Sturm sequences for a spin-1 condensate of 17 atoms

Three boson modes hold 17 atoms with n₊ = n₋, and H = Un₀n₊ + δn₊ + g(a₊†a₋†a₀² + h.c.). Enclose the two lowest levels E₀ and E₁ for
  (a) U = −2, δ = −1, g = 1
  (b) U = 3, δ = 2, g = 2
  (c) U = 2, δ = 4, g = 1
  (d) U = −2, δ = −3, g = 1

Bounds are rounded outwards (lower ones down, upper ones up), and square roots are rounded up. Percentages come from the rounded numbers as printed, and are rounded up.

(a) In the states with n₊ = k, for k = 0 to 8, H is tridiagonal, and the squared element from k to k + 1 is cₖ = g²(k + 1)²(17 − 2k)(16 − 2k). The diagonal is d = (0, −31, −54, −69, −76, −75, −66, −49, −24), and c = (272, 840, 1404, 1760, 1800, 1512, 980, 384). With √c ≤ (16.5, 29, 37.5, 42, 42.5, 38.9, 31.4, 19.6), Gershgorin gives E₀ ≥ −160.5. Gaussian elimination writes H − E as a sum of squares, weighted by the pivots q₀ = d₀ − E and qₖ₊₁ = dₖ₊₁ − E − cₖ/qₖ. By Sylvester's law of inertia, as many are negative as there are levels below E. They are exact fractions, shown rounded:
E | pivots (rounded) | levels below E
−145 | 145.00, 112.12, 83.51, 59.19, 39.26, 24.16, 16.41, 36.27, 110.41 | 0
−144 | 144.00, 111.11, 82.44, 57.97, 37.64, 21.18, 6.60, −53.41, 127.19 | 1
−112 | 112.00, 78.57, 47.31, 13.32, −96.10, 55.73, 18.87, 11.06, 53.29 | 1
−111 | 111.00, 77.55, 46.17, 11.59, −116.86, 51.40, 15.59, −0.88, 523.38 | 2
So −145 < E₀ < −144 and −112 < E₁ < −111. E₁ − E₀ is 33 to within 3.1%.

(b) The diagonal is d = (0, 47, 82, 105, 116, 115, 102, 77, 40), and c = (1088, 3360, 5616, 7040, 7200, 6048, 3920, 1536). With √c ≤ (33, 58, 75, 84, 84.9, 77.8, 62.7, 39.2), Gershgorin gives E₀ ≥ −54.
E | pivots (rounded) | levels below E
−44.8 | 44.80, 67.51, 77.03, 76.90, 69.25, 55.83, 38.46, 19.88, 7.54 | 0
−44.7 | 44.70, 67.36, 76.82, 76.59, 68.79, 55.03, 36.79, 15.15, −16.70 | 1
−24.2 | 24.20, 26.24, −21.84, 386.32, 121.98, 80.17, 50.76, 23.98, 0.14 | 1
−24.1 | 24.10, 25.95, −23.36, 369.55, 121.05, 79.62, 50.14, 22.92, −2.92 | 2
So −44.8 < E₀ < −44.7 and −24.2 < E₁ < −24.1. E₁ − E₀ is 20.6 to within 0.5%.

(c) The diagonal is d = (0, 34, 60, 78, 88, 90, 84, 70, 48), and c = (272, 840, 1404, 1760, 1800, 1512, 980, 384). With √c ≤ (16.5, 29, 37.5, 42, 42.5, 38.9, 31.4, 19.6), Gershgorin gives E₀ ≥ −16.5.
E | pivots (rounded) | levels below E
−10.2 | 10.20, 17.53, 22.29, 25.22, 28.40, 36.82, 53.14, 61.76, 51.98 | 0
−10.1 | 10.10, 17.17, 21.18, 21.80, 17.35, −3.62, 511.93, 78.19, 53.19 | 1
7.1 | −7.10, 65.21, 40.02, 35.82, 31.76, 26.23, 19.25, 11.98, 8.85 | 1
7.2 | −7.20, 64.58, 39.79, 35.52, 31.25, 25.19, 16.78, 4.41, −46.32 | 2
So −10.2 < E₀ < −10.1 and 7.1 < E₁ < 7.2. E₁ − E₀ is 17.3 to within 0.6%.

(d) The diagonal is d = (0, −33, −58, −75, −84, −85, −78, −63, −40), and c = (272, 840, 1404, 1760, 1800, 1512, 980, 384). With √c ≤ (16.5, 29, 37.5, 42, 42.5, 38.9, 31.4, 19.6), Gershgorin gives E₀ ≥ −168.5.
E | pivots (rounded) | levels below E
−154 | 154.00, 119.23, 88.96, 63.22, 42.16, 26.30, 18.52, 38.08, 103.92 | 0
−153 | 153.00, 118.22, 87.89, 62.03, 40.62, 23.69, 11.18, 2.36, −49.93 | 1
−121 | 121.00, 85.75, 53.20, 19.61, −52.74, 70.13, 21.44, 12.29, 49.75 | 1
−120 | 120.00, 84.73, 52.09, 18.04, −61.53, 64.25, 18.47, 3.93, −17.61 | 2
So −154 < E₀ < −153 and −121 < E₁ < −120. E₁ − E₀ is 33 to within 3.1%.